Energy bounds for the spin-½ transverse-field Ising chain with Thue–Morse bonds

An infinite chain has spins Sₙ of length ½ (ħ = 1). A bond of type A adds −SˣₙSˣₙ₊₁ to H, and one of type B adds −0.75 SˣₙSˣₙ₊₁. Each site adds −0.25 Sᶻₙ. The letters are those of the infinite word that A → AB, B → BA generates. Bound the ground-state energy per site, e.

Bounds are rounded outwards (lower ones down, upper ones up). Gaps come from the printed bounds.

The word begins ABBABAABBAABABBABAABABBA. The letter counts transform by [[1, 1], [1, 1]], with leading eigenvalue 2, so A and B have frequencies 1/2 and 1/2. Counting longer words in the substituted ones gives theirs likewise. Share each term equally among the windows of three spins that hold it. H is the sum of the windows' operators, so e is at least the mean of their lowest levels.

bonds | frequency | operator | lowest level
AA | 1/6 | −0.5 Sˣ₁Sˣ₂ − 0.5 Sˣ₂Sˣ₃ − (1/12) Sᶻ₁ − (1/12) Sᶻ₂ − (1/12) Sᶻ₃ | −0.27148
AB | 1/3 | −0.5 Sˣ₁Sˣ₂ − 0.375 Sˣ₂Sˣ₃ − (1/12) Sᶻ₁ − (1/12) Sᶻ₂ − (1/12) Sᶻ₃ | −0.24405
BA | 1/3 | −0.375 Sˣ₁Sˣ₂ − 0.5 Sˣ₂Sˣ₃ − (1/12) Sᶻ₁ − (1/12) Sᶻ₂ − (1/12) Sᶻ₃ | −0.24405
BB | 1/6 | −0.375 Sˣ₁Sˣ₂ − 0.375 Sˣ₂Sˣ₃ − (1/12) Sᶻ₁ − (1/12) Sᶻ₂ − (1/12) Sᶻ₃ | −0.21711

So e ≥ −0.2442.

On four spins equal shares give −0.2415. Shares may depend on the word, if they still add up along the chain. These optimized and rounded ones do better:

bonds | frequency | operator | lowest level
AAB | 1/6 | −0.26 Sˣ₁Sˣ₂ − 0.42 Sˣ₂Sˣ₃ − 0.13 Sˣ₃Sˣ₄ − 0.04 Sᶻ₁ − 0.08 Sᶻ₂ − 0.08 Sᶻ₃ − 0.01 Sᶻ₄ | −0.2176
ABA | 1/6 | −0.32 Sˣ₁Sˣ₂ − 0.5 Sˣ₂Sˣ₃ − 0.32 Sˣ₃Sˣ₄ − 0.04 Sᶻ₁ − 0.12 Sᶻ₂ − 0.12 Sᶻ₃ − 0.03 Sᶻ₄ | −0.3083
ABB | 1/6 | −0.32 Sˣ₁Sˣ₂ − 0.46 Sˣ₂Sˣ₃ − 0.17 Sˣ₃Sˣ₄ − 0.04 Sᶻ₁ − 0.12 Sᶻ₂ − 0.12 Sᶻ₃ − 0.01 Sᶻ₄ | −0.2627
BAA | 1/6 | −0.12 Sˣ₁Sˣ₂ − 0.42 Sˣ₂Sˣ₃ − 0.26 Sˣ₃Sˣ₄ − 0.02 Sᶻ₁ − 0.08 Sᶻ₂ − 0.1 Sᶻ₃ − 0.03 Sᶻ₄ | −0.2186
BAB | 1/6 | −0.12 Sˣ₁Sˣ₂ − 0.36 Sˣ₂Sˣ₃ − 0.13 Sˣ₃Sˣ₄ − 0.02 Sᶻ₁ − 0.08 Sᶻ₂ − 0.08 Sᶻ₃ − 0.01 Sᶻ₄ | −0.1694
BBA | 1/6 | −0.16 Sˣ₁Sˣ₂ − 0.46 Sˣ₂Sˣ₃ − 0.32 Sˣ₃Sˣ₄ − 0.02 Sᶻ₁ − 0.1 Sᶻ₂ − 0.12 Sᶻ₃ − 0.03 Sᶻ₄ | −0.2568

So e ≥ −0.2389.

From above, cut the chain into blocks in symmetrized ground states, so that cut bonds average to zero. For example, open blocks have ground energies −0.354 for A, −0.313 for B, −0.808 for AAB, −0.804 for ABA, −0.757 for ABB and −0.760 for BAB. Optimized cuts give e ≤ −0.166 for blocks of up to 2 spins, −0.195 for 4, −0.210 for 6, −0.215 for 8, −0.220 for 10, −0.223 for 12 and −0.225 for 14. With up to six, the main blocks are BABAA (21% of the spins), AABAB (20%) and BAABA (13%). After 10 substitutions A and B become blocks of 1024 and 1024 spins that tile the chain with the frequencies of A and B. On them, matrix-product states of bond dimension 16 have energies of at most −242.615 and −242.669, so the mean energy over the mean length gives e ≤ −0.23695.

In the optimized lower bounds below, each window may pass to the next any operator on their common spins, which can beat the shares printed above. A gap is the distance to −0.23695, as a fraction of |e| ≈ 0.23695.

spins | words | equal shares | gap | optimized | gap | time
3 | 4 | −0.2442 | 3.1% | −0.2416 | 2.0% | 0.07 s
4 | 6 | −0.2415 | 1.9% | −0.2388 | 0.78% | 0.1 s
5 | 10 | −0.2403 | 1.4% | −0.23776 | 0.34% | 0.4 s
6 | 12 | −0.2397 | 1.2% | −0.23741 | 0.19% | 3 s

Hence −0.23741 ≤ e ≤ −0.23695. The lower bound comes from the optimized windows of six spins in this table, by a separate certificate that is not printed.